Which of these steps are valid? Checking proposed lower bounds for the ¹D energy of Sb⁴³⁺

In Sb⁴³⁺, N = 8 electrons move around a fixed nucleus of charge Z = 51. In atomic units their nonrelativistic Hamiltonian is H = Σ h_i + Σ 1/r_ij, with h = −½∇² − Z/r and the second sum over the 28 pairs. We bound E, the lowest energy with total spin S = 0, orbital angular momentum L = 2 and even parity, in the continuum and not just in a basis set. H conserves those and the z components of S and L, so we fix them all. States and levels of H always mean those of this sector. Working is shown rounded, but the final bounds have been verified in interval arithmetic from the exact integrals. Bounds on E are rounded outwards, and other bounds may be too. Some working uses unrounded values, so its last digits may not match, and a number printed as zero may only be small.

Shells and pairs
The levels of h are −Z²/2n², which is −1300.5 for the K shell (1s) and −325.125 for the L shell (2s and 2p). Call everything orthogonal to them external, or X. There h ≥ −Z²/18 = −144.5. The lowest occupation of the shells is K²L⁶, with a one-electron energy of −(7/4)Z² = −4551.75. Its only ¹D term comes from the configuration 1s² 2s² 2p⁴. Call it Φ. Here are the hydrogenic pair states, with the mean number of pairs that Φ has in each.
pair | number | ⟨r₁₂⟩ | ⟨1/r₁₂⟩
1s² ¹S | 1 | 0.04289 | 31.88
1s2s ¹S | 1 | 0.1210 | 11.82
1s2s ³S | 3 | 0.1228 | 9.584
1s2p ¹P° | 2 | 0.1002 | 13.25
1s2p ³P° | 6 | 0.1055 | 11.51
2s² ¹S | 1 | 0.1660 | 7.670
2s2p ¹P° | 2 | 0.1319 | 9.762
2s2p ³P° | 6 | 0.1746 | 6.773
2p² ¹S | 1/3 | 0.1340 | 11.06
2p² ³P | 3 | 0.1415 | 8.367
2p² ¹D | 8/3 | 0.1385 | 9.443
The pairs 2s² ¹S and 2p² ¹S have the same symmetry. The element between them is 0.03701 for r₁₂.

The upper bound
Summed over the pairs, the repulsion is 31.88 + 11.82 + 3·9.584 + 2·13.25 + 6·11.51 + 7.670 + 2·9.762 + 6·6.773 + (1/3)·11.06 + 3·8.367 + (8/3)·9.443 = 289.8, so the hydrogenic state has the energy −4261.9. With Z − q in place of Z in its orbitals, it has −(7/4)(Z² − q²) + 5.683(Z − q). That is least at q = 1.62, and gives E ≤ −4266.5. Hydrogenic orbitals with the separate charges 50.6 for 1s, 49.1 for 2s and 47.7 for 2p, made orthogonal in order of n, give E ≤ −4269.1.

A valid lower bound to start from
Bazley's inequality says that 1/r₁₂ ≥ Π(Π r₁₂ Π)⁻¹Π for any projector Π on pair states. For each pair we may choose Π according to where the other electrons are, since that commutes with everything that acts on the pair. Take Π to project on the KK, KL or LL pair states, whichever makes the number of K electrons 2. The resulting Hamiltonian conserves the occupation of the shells. With two K electrons, each pair within the K and L shells keeps a repulsion of 1/⟨r₁₂⟩. The exception is 2s² ¹S with 2p² ¹S, whose 2 × 2 matrix has to be inverted. That gives them 6.421 and 7.955, with −1.774 between them. All other pairs keep nothing.

Φ keeps a repulsion of 23.31 + 8.265 + 3·8.145 + 2·9.984 + 6·9.477 + 6.421 + 2·7.582 + 6·5.726 + (1/3)·7.955 + 3·7.065 + (8/3)·7.220 = 231.9, which gives an energy of −4319.9. Each other occupation that occurs in the sector has a floor under its energy.
occupation | one-electron energy ≥ | lowest term | repulsion kept | floor
K²L⁵X | −4371.1 | 1s² 2s² 2p³ ²D° | 178.6 | −4192.5
K²L⁴X² | −4190.5 | 1s² 2s² 2p² with 1s² 2p⁴ ³P | 132.6 | −4057.9
Of the remaining occupations that symmetry doesn't rule out, K²L³X³ has the lowest floor, −3916.1.
So −4319.9 ≤ E ≤ −4269.1. Here, as exercises, are some proposals for other steps that a proof might take. We set them knowing the answers, and any of them may be wrong on purpose. An operator inequality has to hold in every state, so one test function can refute it, but only an argument can confirm it.

Proposal 1
For the pair state ψ = 1s2s ¹S, use 1/r₁₂ ≥ w|ψ⟩⟨ψ| with w = 1/(⟨r₁⟩ + ⟨r₂⟩), from the orbitals' mean radii.
Check: Here w = 1/(0.02941 + 0.1176) = 6.80. The sharpest test is the function f = r₁₂ψ, for which the left side is ⟨f|1/r₁₂|f⟩ = ⟨r₁₂⟩ = 0.121 and the right side is w⟨r₁₂⟩² = 0.0995. So the step is valid, and follows from Bazley's inequality, which keeps 1/0.1210 = 8.27.

Proposal 2
Let μ and σ² be the mean and variance of H in Φ. Some level lies within σ of μ, so E ≥ μ − σ.
Check: Here μ = −4261.9 and σ² = 3466. The claim is E ≥ −4320.8. But the level within σ of μ needn't be the lowest, unless the second level is above μ + σ = −4203.0. What we have proved is that H is at least −4192.5 on the sector's states orthogonal to Φ, so by the min-max principle its second level is at least that. So the step is valid here. With that floor as β, Temple's inequality E ≥ μ − σ²/(β − μ) gives E ≥ −4311.9.

Proposal 3
Let the pair state ψ = 2s2p ³P° keep more, at the price of an attraction in every other pair state: 1/r₁₂ ≥ 6.65|ψ⟩⟨ψ| − κ(1 − |ψ⟩⟨ψ|), with κ = 40.
Check: This gives up 6.773 − 6.65 = 0.123 in ψ. Test it on f = [1 + c(r₁₂ − ⟨r₁₂⟩)]ψ, which keeps the electrons further apart and has ⟨ψ|f⟩ = 1. With u = ⟨r₁₂⟩⟨1/r₁₂⟩ − 1 = 0.183, its repulsion is ⟨1/r₁₂⟩ − 2cu + c²u⟨r₁₂⟩, and its weight outside ψ is c² times the variance of r₁₂, which is 0.00411. At the worst c, 0.932, we find that ψ must give up at least 0.183²/(0.183·0.175 + 40·0.00411) = 0.170. So the step is false. For a sufficient condition, the Schur complement shows that it is enough to give up 1/(1/Δ + κ/σ²), where Δ = ⟨1/r₁₂⟩ − 1/⟨r₁₂⟩ = 1.05 and σ² = 13.0 is the variance of 1/r₁₂. That comes to 0.247, so the step becomes valid with 6.52 in place of 6.65.

Proposal 4
Use the screened 2p orbitals of charge 47.7, with projector p, in place of the hydrogenic ones. For l = 1, bound the one-electron operator by h ≥ −325.54p − 180(1 − p).
Check: In the screened orbital itself ⟨h⟩ = −323.76, so no harm shows there. But h couples it to other orbitals. Its squared overlap with the true 2p is [4·47.7·51/98.7²]⁵ = 0.99442. In the true orbital the left side is −325.12, and the right side is −325.54·0.99442 − 180·0.00558 = −324.73. So the step is false. To find a valid coefficient, note that h + 180 has one negative level with l = 1, and that the next level of h is −144.5. So the mean of its inverse in the screened orbital is at most G = −0.99442/145.1 + 0.00558/35.5 = −0.006695. Since that is negative, h + 180 ≥ p/G. Any coefficient of p up to −180 + 1/G = −329.37 is therefore valid.

Proposal 5
Give both ψ = 1s² ¹S and the excited pair ψ′ = 1s2s ¹S some repulsion, with 1/r₁₂ ≥ 22|ψ⟩⟨ψ| + 6.3|ψ′⟩⟨ψ′|.
Check: The mean distances are 0.04289 and 0.1210, whose inverses are 23.3 and 8.27, so each term would be valid alone. But the two states have the same symmetry, and r₁₂ has an element of size 0.0125 between them. The sum is valid exactly if the 2 × 2 matrix of r₁₂ is at most diag(1/22, 1/6.3). The diagonal margins are 0.00256 and 0.0377, and their geometric mean, 0.00983, has to be at least that element. So the step is false. The second coefficient would have to come down to 1/(0.1210 + 0.0125²/0.00256) = 5.50.

Proposal 6
Bound the repulsion from above by the kinetic energy, so as to control a term of the wrong sign. For singlet pairs such as 2s2p ¹P°, use 1/r₁₂ ≤ 0.012(−½∇₁² − ½∇₂²) + 31.
Check: In that state the two sides are 9.76 and 38.8. The pair's kinetic energy is that of its centre of mass, which can be as small as we like, plus −∇² in the relative position. A singlet's relative motion has even angular momentum, at least l = 0. So we need the lowest such level of the hydrogenic operator −0.012∇² − 1/r, which is −1/(4·0.012) = −20.8, to be at least −31. The step is valid.

Proposal 7
Suppose that an outer electron feels the screening potential 3.5/(r + 0.029). Make its levels exactly solvable, with 3.5/(r + 0.029) ≥ 2.1/r − 0.012/r².
Check: Multiplied by r²(r + 0.029), this says that 1.40r² − 0.0489r + 0.000348 ≥ 0. That needs 0.0489 to be at most 2√(1.40·0.000348) = 0.0441. So the step is false. At r = 0.0175 the two sides are 75.3 and 80.9.

Proposal 8
Keep part of the repulsion in all the other pair states too. With ψ = 2p² ¹S, V = 1/r₁₂ and Q = 1 − |ψ⟩⟨ψ|, use V ≥ 7.46|ψ⟩⟨ψ| + 0.2QVQ.
Check: Bazley's loss Δ = 11.06 − 1/0.1340 = 3.59 is a Schur complement: it is what the coupling QVψ costs when all of QVQ is there to resist it. With only 0.8 of QVQ left, the cost is Δ/0.8 = 4.49, and it is reached by f = [1 + c(r₁₂ − ⟨r₁₂⟩)]ψ with c = 1/(0.8⟨r₁₂⟩) = 9.33. So ψ can keep up to 6.567, and the step is false.